Weighted Anderson clusters for the spin-(½, 1, ½) Heisenberg triangular tube

Each cell n ∈ ℤ has spins aₙ, bₙ and cₙ of lengths ½, 1 and ½ (ħ = 1), and

H = Σₙ [aₙ·aₙ₊₁ + bₙ·bₙ₊₁ + cₙ·cₙ₊₁ + 1.5 (aₙ·bₙ + bₙ·cₙ + aₙ·cₙ)].

Bound the ground-state energy per cell, e, by sharing each coupling among its copies in a finite cluster, equally and then optimally.

Gaps come from the printed, rounded bounds.

If the translates of K add up to H, then e is at least K's lowest level. All bounds are verified and rounded outwards. On the consecutive sites a₁, b₁, c₁, a₂, b₂, c₂ (written a₁…c₂), equal shares give

K = a₁·a₂ + b₁·b₂ + c₁·c₂ + (3/4) (a₁·b₁ + a₂·b₂ + b₁·c₁ + b₂·c₂ + a₁·c₁ + a₂·c₂).

The sectors of K begin at −4.4602 for total spin 0 (6 multiplets), −3.604 for 1 (13), −2.048 for 2 (11), 0.224 for 3 (5) and 3.375 for 4 (1). So e ≥ −4.461.

On b₁…b₃, equal shares give

K = a₂·a₃ + (1/2) (b₁·b₂ + b₂·b₃) + c₁·c₂ + (3/4) (a₂·b₂ + a₃·b₃ + b₁·c₁ + b₂·c₂) + (3/2) a₂·c₂.

The lowest sectors of K begin at −4.157 for total spin 0 (13 multiplets), −4.106 for 1 (30), −3.024 for 2 (29) and −1.434 for 3 (17). So e ≥ −4.157.

The lowest multiplet has ⟨a₂·b₂⟩ = −0.03 and ⟨a₃·b₃⟩ = −0.95; ⟨b₁·c₁⟩ = −0.95 and ⟨b₂·c₂⟩ = −0.03. To first order, moving part of a positive coupling to a copy with a higher mean raises the level. Optimizing and rounding gives

K = a₂·a₃ + 0.5 b₁·b₂ + 0.5 b₂·b₃ + c₁·c₂ + 1.25 a₂·b₂ + 0.25 a₃·b₃ + 0.25 b₁·c₁ + 1.25 b₂·c₂ + 1.5 a₂·c₂.

The lowest sectors of K begin at −3.572 for total spin 0, −4.047 for 1, −3.341 for 2 and −2.342 for 3. So e ≥ −4.047.

Matrix-product states of bond dimension χ give e ≤ −3.296 (χ = 2), −3.447 (χ = 4), −3.585 (χ = 8), −3.621 (χ = 16), −3.633 (χ = 32) and −3.634 (χ = 48). For 9 of the 17 clusters tried, picked by their results, the table has the lower bound with equal shares, that level's total spin, and the bound with optimized shares. A gap is the distance to −3.634 as a fraction of |e| ≈ 3.634.

cluster | spins | states | equal shares | total spin | gap | optimized | gap | time
a₁…c₂ | 6 | 144 | −4.461 | 0 | 23% | −4.461 | 23% | 0.02 s
b₁…b₃ | 7 | 432 | −4.157 | 0 | 14% | −4.047 | 11% | 0.04 s
c₁…a₄ | 8 | 576 | −4.103 | 0 | 13% | −4.046 | 11% | 0.08 s
a₁…b₃ | 8 | 864 | −4.065 | ½ | 12% | −3.939 | 8.4% | 0.1 s
b₁…c₃ | 8 | 864 | −4.065 | ½ | 12% | −3.939 | 8.4% | 0.1 s
b₁…a₄ | 9 | 1728 | −3.931 | 1 | 8.2% | −3.816 | 5.0% | 0.2 s
a₁…a₄ | 10 | 3456 | −3.915 | ½ | 7.7% | −3.797 | 4.5% | 0.3 s
a₁…b₄ | 11 | 10368 | −3.892 | ½ | 7.1% | −3.749 | 3.2% | 1 s
b₁…c₄ | 11 | 10368 | −3.892 | ½ | 7.1% | −3.749 | 3.2% | 1 s

So −3.749 ≤ e ≤ −3.634. The lower bound comes from the row b₁…c₄, whose shares are listed below. Optimized, b₁…a₄ already beats the −3.892 of eleven spins with equal shares. On b₁…a₄ optimizing gains 0.115. With the rest kept equal, reweighting aₙ·aₙ₊₁, bₙ·bₙ₊₁ and cₙ·cₙ₊₁ alone recovers 13% of the unrounded gain; aₙ·bₙ, bₙ·cₙ and aₙ·cₙ alone, 98% (separate gains need not add up).

On b₁…c₄, the rounded shares below, listed from left to right, prove e ≥ −3.749. At the optimum, some state of the lowest level gives all copies of a term one mean. The means are uncertified.

term | copies' means at equal shares | new shares | common mean at the optimum | trial state
aₙ·aₙ₊₁ | −0.41, −0.37 | 0.51, 0.49 | −0.371 | −0.328
bₙ·bₙ₊₁ | −1.29, −1.11, −1.29 | 0.26, 0.49, 0.25 | −1.173 | −1.066
cₙ·cₙ₊₁ | −0.36, −0.37, −0.45 | 0.14, 0.51, 0.35 | −0.361 | −0.328
aₙ·bₙ | −0.72, −0.63, −0.81 | 0.55, 0.85, 0.1 | −0.696 | −0.730
bₙ·cₙ | −0.85, −0.58, −0.55, −0.66 | 0.01, 0.64, 0.76, 0.09 | −0.697 | −0.730
aₙ·cₙ | 0.15, 0.09, 0.15 | 0.81, 0.41, 0.28 | 0.164 | 0.184

Periodic rings have the uncertified energies per cell −3.2468 for 3 cells (above [−3.749, −3.634]) and −3.7403 for 4 (inside).

With coupling J on aₙ·bₙ, bₙ·cₙ and aₙ·cₙ, the cluster b₁…b₃ has these rounded best shares. The upper bounds use χ ≤ 16.

J | equal-share bound | shares of bₙ·bₙ₊₁ | aₙ·bₙ | bₙ·cₙ | e ≥ | e ≤
0.375 | −3.096 | 0.5, 0.5 | 0.3, 0.075 | 0.1, 0.275 | −3.092 | −2.440
0.75 | −3.344 | 0.5, 0.5 | 0.6, 0.15 | 0.2, 0.55 | −3.326 | −2.765
2.25 | −5.416 | 0.5, 0.5 | 2, 0.25 | 0.25, 2 | −4.983 | −4.662
3 | −6.701 | 0.5, 0.5 | 2.5, 0.5 | 0.5, 2.5 | −6.045 | −5.804